A rational local energy for a quartic-plus-sextic potential in three dimensions

(a) A particle in three dimensions has H = −∇² + V with V = 9r⁶ + r⁴ (ħ²/2m = 1). E₀ is its lowest energy. Bound E₀ by Barta's inequality, with a polynomial factor in the positive function, and by a trial state.
(b) E₀ is its lowest energy with angular momentum ℓ = 1. The rest is as in (a).

Bounds are rounded outwards (lower ones down, upper ones up). Gaps and percentages come from the rounded numbers as printed.

(a) The ground state has no node, so work among radial states. Here ∇²ψ = ψ″ + 2ψ′/r, with weight r².

If ψ > 0 and U = Hψ/ψ, the energy of any gψ is ∫ψ²(g′² + Ug²) with the same weight, so E₀ ≥ inf U.

Take ψ = φ = e^(−3r²/2). Then
  ψ′/φ = −3r
  ∇²ψ/φ = 9r² − 9
  U = 9r⁶ + r⁴ − 9r² + 9
  U − 23/4 = 9r⁶ + r⁴ − 9r² + 13/4 = 9r²(r² − 2/3)² + 13(r² − 1/2)² ≥ 0
so E₀ ≥ 23/4 = 5.75.

Take ψ = (1 + r²)φ with φ = e^(−13r²/6). Then
  ψ′/φ = −13r³/3 − 7r/3
  ∇²ψ/φ = 169r⁴/9 − 104r²/9 − 7
  U = (9r⁸ + 10r⁶ − 160r⁴/9 + 104r²/9 + 7)/(1 + r²)
  (r² + 1)(U − 33/5) = 9r⁸ + 10r⁶ − 160r⁴/9 + 223r²/45 + 2/5 = r²(r² − 7/12)²(9r² + 41/2) + (443/144)(r² − 1/3)² + 133r²/4320 + 377/6480 ≥ 0
so E₀ ≥ 33/5 = 6.6.

Take ψ = (1 + 19r²/10 + 2r⁴)φ with φ = e^(−13r²/4). Then
  ψ′/φ = −13r⁵ − 87r³/20 − 27r/10
  ∇²ψ/φ = 169r⁶/2 − 2509r⁴/40 − 21r²/5 − 81/10
  U = (18r¹⁰ + 191r⁸/10 − 368r⁶/5 + 2549r⁴/40 + 21r²/5 + 81/10)/(1 + 19r²/10 + 2r⁴)
  (20r⁴ + 19r² + 10)(U − 37/5) = 180r¹⁰ + 191r⁸ − 736r⁶ + 1957r⁴/4 − 493r²/5 + 7 = (r² − 3/4)²[180r²(r² − 1/6)² + 521(r² − 603/4168)² + 13595/33344] + 113r²/320 + 163/256 ≥ 0
so E₀ ≥ 37/5 = 7.4.

Upper bound. The mean energy of any trial state is at least E₀. The state ψ = e^(−ar²/2) has ⟨rⁿ⁺²⟩/⟨rⁿ⟩ = (n + 3)/(2a), and kinetic energy 3a/2. So ⟨H⟩ = 3a/2 + 945/(8a³) + 15/(4a²), which has a minimum near a = 4.00, and a = 4 gives E₀ ≤ 6 + 945/512 + 15/64 = 4137/512 < 8.081.

A more flexible state does better. Take ψ = (1 + 12r²/5)φ with φ = e^(−3r²), so that ψ′/φ = −72r³/5 − 6r/5. Averaging over the normalized φ², ⟨rⁿ⁺²⟩/⟨rⁿ⟩ = (n + 3)/12, so ⟨r²⟩ = 1/4, ⟨r⁴⟩ = 5/48, ⟨r⁶⟩ = 35/576, ⟨r⁸⟩ = 35/768 and ⟨r¹⁰⟩ = 385/9216. Then
  norm = ⟨144r⁴/25 + 24r²/5 + 1⟩ = 3/5 + 6/5 + 1 = 14/5
  kinetic = ⟨5184r⁶/25 + 864r⁴/25 + 36r²/25⟩ = 63/5 + 18/5 + 9/25 = 414/25
  potential = ⟨1296r¹⁰/25 + 1224r⁸/25 + 69r⁶/5 + r⁴⟩ = 693/320 + 357/160 + 161/192 + 5/48 = 2563/480
and E₀ ≤ (414/25 + 2563/480)/(14/5) = 52559/6720 < 7.822.

So 7.400 ≤ E₀ ≤ 7.822, a gap of 5.4% of the zero-point energy. Numerically (uncertified) E₀ ≈ 7.7680. On the same scale the lower bounds 5.750, 6.600 and 7.400 miss it by 26%, 15% and 4.7%, and the upper bounds 8.081 and 7.822 by 4.0% and 0.70%.

(b) Writing ψ = rYf(r), with Y a spherical harmonic, makes f a radial function in 5 dimensions, with ∇²f = f″ + 4f′/r and weight r⁴.

If f > 0 and U = Hf/f, the energy of any gf is ∫f²(g′² + Ug²) with the same weight, so E₀ ≥ inf U.

Take f = φ = e^(−2r²). Then
  f′/φ = −4r
  ∇²f/φ = 16r² − 20
  U = 9r⁶ + r⁴ − 16r² + 20
  U − 49/4 = 9r⁶ + r⁴ − 16r² + 31/4 = 9r²(r² − 2/3)² + 13(r² − 10/13)² + 3/52 ≥ 0
so E₀ ≥ 49/4 = 12.25.

Take f = (1 + r²)φ with φ = e^(−5r²/2). Then
  f′/φ = −5r³ − 3r
  ∇²f/φ = 25r⁴ − 20r² − 15
  U = (9r⁸ + 10r⁶ − 24r⁴ + 20r² + 15)/(1 + r²)
  (r² + 1)(U − 537/40) = 9r⁸ + 10r⁶ − 24r⁴ + 263r²/40 + 63/40 = (r² − 7/10)²(9r⁴ + 113r²/5 + 45/14) + 11r⁴/700 + r²/1000 ≥ 0
so E₀ ≥ 537/40 > 13.42.

Take f = (1 + 7r²/4 + 11r⁴/4)φ with φ = e^(−29r²/8). Then
  f′/φ = −319r⁵/16 − 27r³/16 − 15r/4
  ∇²f/φ = 9251r⁶/64 − 10701r⁴/64 + 123r²/8 − 75/4
  U = (99r¹⁰/4 + 37r⁸/2 − 8563r⁶/64 + 10765r⁴/64 − 123r²/8 + 75/4)/(1 + 7r²/4 + 11r⁴/4)
  (11r⁴ + 7r² + 4)(U − 29/2) = 99r¹⁰ + 74r⁸ − 8563r⁶/16 + 8213r⁴/16 − 163r² + 17 = (r² − 1/4)²[99r²(r² − 1)² + (643/2)(r² − 4629/5144)² + 445933/82304] + (1/64)(r² − 9/2)² + 75/1024 ≥ 0
so E₀ ≥ 29/2 = 14.5.

Upper bound. The state f = e^(−ar²/2) has ⟨rⁿ⁺²⟩/⟨rⁿ⟩ = (n + 5)/(2a), and kinetic energy 5a/2. So ⟨H⟩ = 5a/2 + 2835/(8a³) + 35/(4a²), which has a minimum near a = 4.63, and a = 5 gives E₀ ≤ 25/2 + 567/200 + 7/20 = 3137/200 < 15.69.

A more flexible state does better. Take f = (1 + 13r²/4)φ with φ = e^(−13r²/4), so that f′/φ = −169r³/8. Averaging over the normalized φ², ⟨rⁿ⁺²⟩/⟨rⁿ⟩ = (n + 5)/13, so ⟨r²⟩ = 5/13, ⟨r⁴⟩ = 35/169, ⟨r⁶⟩ = 315/2197, ⟨r⁸⟩ = 3465/28561 and ⟨r¹⁰⟩ = 3465/28561. Then
  norm = ⟨169r⁴/16 + 13r²/2 + 1⟩ = 35/16 + 5/2 + 1 = 91/16
  kinetic = ⟨28561r⁶/64⟩ = 4095/64
  potential = ⟨1521r¹⁰/16 + 1105r⁸/16 + 31r⁶/2 + r⁴⟩ = 31185/2704 + 294525/35152 + 9765/4394 + 35/169 = 30205/1352
and E₀ ≤ (4095/64 + 30205/1352)/(91/16) = 133385/8788 < 15.18.

So 14.50 ≤ E₀ ≤ 15.18, a gap of 4.5% of the height above the bottom of the well. Numerically (uncertified) E₀ ≈ 15.098. On the same scale the lower bounds 12.25, 13.42 and 14.50 miss it by 19%, 11% and 4.0%, and the upper bounds 15.69 and 15.18 by 3.9% and 0.54%.